Elementary eigenfunctions of an electron and the charges 11 and −3 at E = −2

An electron in ℝ³ has H = −½Δ − 11/r_A + 3/r_B in atomic units, with A and B fixed R apart. In ξ = (r_A+r_B)/R and η = (r_B−r_A)/R, some eigenfunctions are an exponential times a polynomial. At which distances does that happen for axial angular momentum 1 and energy −2? Which levels are these, and what bounds follow at other R?

Bounds are rounded outwards (lower ones down, upper ones up). Slacks come from the printed bounds.

Put p = R and ψ = (x+iy)f(ξ)g(η), with AB along z. Then 2r_Ar_B(H + 2) acts on fg as X + Y, where
X = −(ξ²−1)∂² − 4ξ∂ + p²(ξ²−1) − 8pξ and Y = −(1−η²)∂² + 4η∂ + p²(1−η²) − 14pη,
the last coefficients being R times the charges' sum 8 and difference 14. A solution needs Xf = αf and Yg = −αg. With s = ξ − 1, X acts as follows on the powers of s that multiply e^(−ps):
1 → −4p − 4ps,
s → −4 − 4s − 2ps²,
s² → −12s + (4p − 10)s².
So it keeps polynomials of degree 2. In w = −η − 1, −Y has the same form, and keeps those of degree 5:
1 → −10p − 10pw,
w → −4 + (−6p − 4)w − 8pw²,
w² → −12w + (−2p − 10)w² − 6pw³,
w³ → −24w² + (2p − 18)w³ − 4pw⁴,
w⁴ → −40w³ + (6p − 28)w⁴ − 2pw⁵,
w⁵ → −60w⁴ + (10p − 40)w⁵.

The leading minors of α minus the first tridiagonal matrix are
α + 4p,
α² + 4pα + 4α,
α³ + 14α² − 16p²α + 40α − 96p².
The leading minors of α minus the second tridiagonal matrix begin
α + 10p,
α² + 16pα + 4α + 60p²,
α³ + 18pα² + 14α² + 92p²α + 72pα + 40α + 120p³ − 360p²,
α⁴ + 16pα³ + 32α³ + 56p²α² + 224pα² + 292α² − 64p³α − 1152p²α + 640pα + 720α − 240p⁴ − 5760p³ − 6480p².
Eliminating α, the two determinants share a root, for p ≠ 0, exactly when 30625p¹² − 5332800p¹⁰ + 298721214p⁸ − 5574376720p⁶ + 9810770145p⁴ + 10727834832p² − 3622449600 = 0. That has 5 positive roots. The zeros of f on ξ > 1 and of g on |η| < 1 then say which level it is, by Sturm's theorem, and it is named after its united-atom limit.

p ≈ 0.5272, R₀ in [0.52724, 0.52725], α ≈ −4.31: f ≈ (ξ+0.31)(ξ−5.71)e^(−pξ) has one node and g ≈ (η+15.89)(η+9.82)(η+5.73)(η+2.86)(η−0.46)e^(pη) has one node, so this is 4dπ.
p ≈ 1.661, R₀ in [1.6614, 1.6615], α ≈ −12.68: f ≈ (ξ+0.73)(ξ+0.07)e^(−pξ) has no node and g ≈ (η+4.78)(η+2.89)(η+1.66)(η−0.30)(η−0.80)e^(pη) has 2 nodes, so this is 4fπ.
p ≈ 6.076, R₀ in [6.0758, 6.0759], α ≈ 20.76: f ≈ (ξ−1.11)(ξ−1.42)e^(−pξ) has 2 nodes and g ≈ (η+2.02)(η+1.54)(η+1.25)(η+1.07)(η−0.88)e^(pη) has one node, so this is 5dπ.
p ≈ 7.420, R₀ in [7.4197, 7.4198], α ≈ −5.95: f ≈ (ξ+0.88)(ξ−1.15)e^(−pξ) has one node and g ≈ (η+1.63)(η+1.27)(η+1.08)(η−0.75)(η−0.93)e^(pη) has 2 nodes, so this is 5fπ.
p ≈ 8.948, R₀ in [8.9482, 8.9483], α ≈ −40.15: f ≈ (ξ+0.93)(ξ+0.75)e^(−pξ) has no node and g ≈ (η+1.33)(η+1.09)(η−0.63)(η−0.84)(η−0.96)e^(pη) has 3 nodes, so this is 5gπ.

By the virial theorem the product RE falls along a level as R grows. So (−2)R₀/R is a lower bound at every R < R₀, and an upper bound at every R > R₀. Here it is beside enclosures from long Laguerre and Legendre series with proved tails, the slack being its distance from their nearer end:
level | R | bound | enclosure | slack/(−E)
4dπ | 0.5 | E ≥ −2.109 | [−1.996, −1.995] | 5.7%
4dπ | 0.55 | E ≤ −1.917 | [−2.005, −2.004] | 4.3%
4fπ | 1.5 | E ≥ −2.216 | [−1.961, −1.960] | 13%
4fπ | 1.8 | E ≤ −1.846 | [−2.042, −2.041] | 9.6%
5dπ | 6 | E ≥ −2.026 | [−1.996, −1.995] | 1.5%
5dπ | 6.5 | E ≤ −1.869 | [−2.023, −2.022] | 7.6%
5fπ | 7 | E ≥ −2.120 | [−1.976, −1.975] | 7.3%
5fπ | 8 | E ≤ −1.854 | [−2.030, −2.029] | 8.6%
5gπ | 8.5 | E ≥ −2.106 | [−1.974, −1.973] | 6.7%
5gπ | 9.5 | E ≤ −1.883 | [−2.029, −2.028] | 7.1%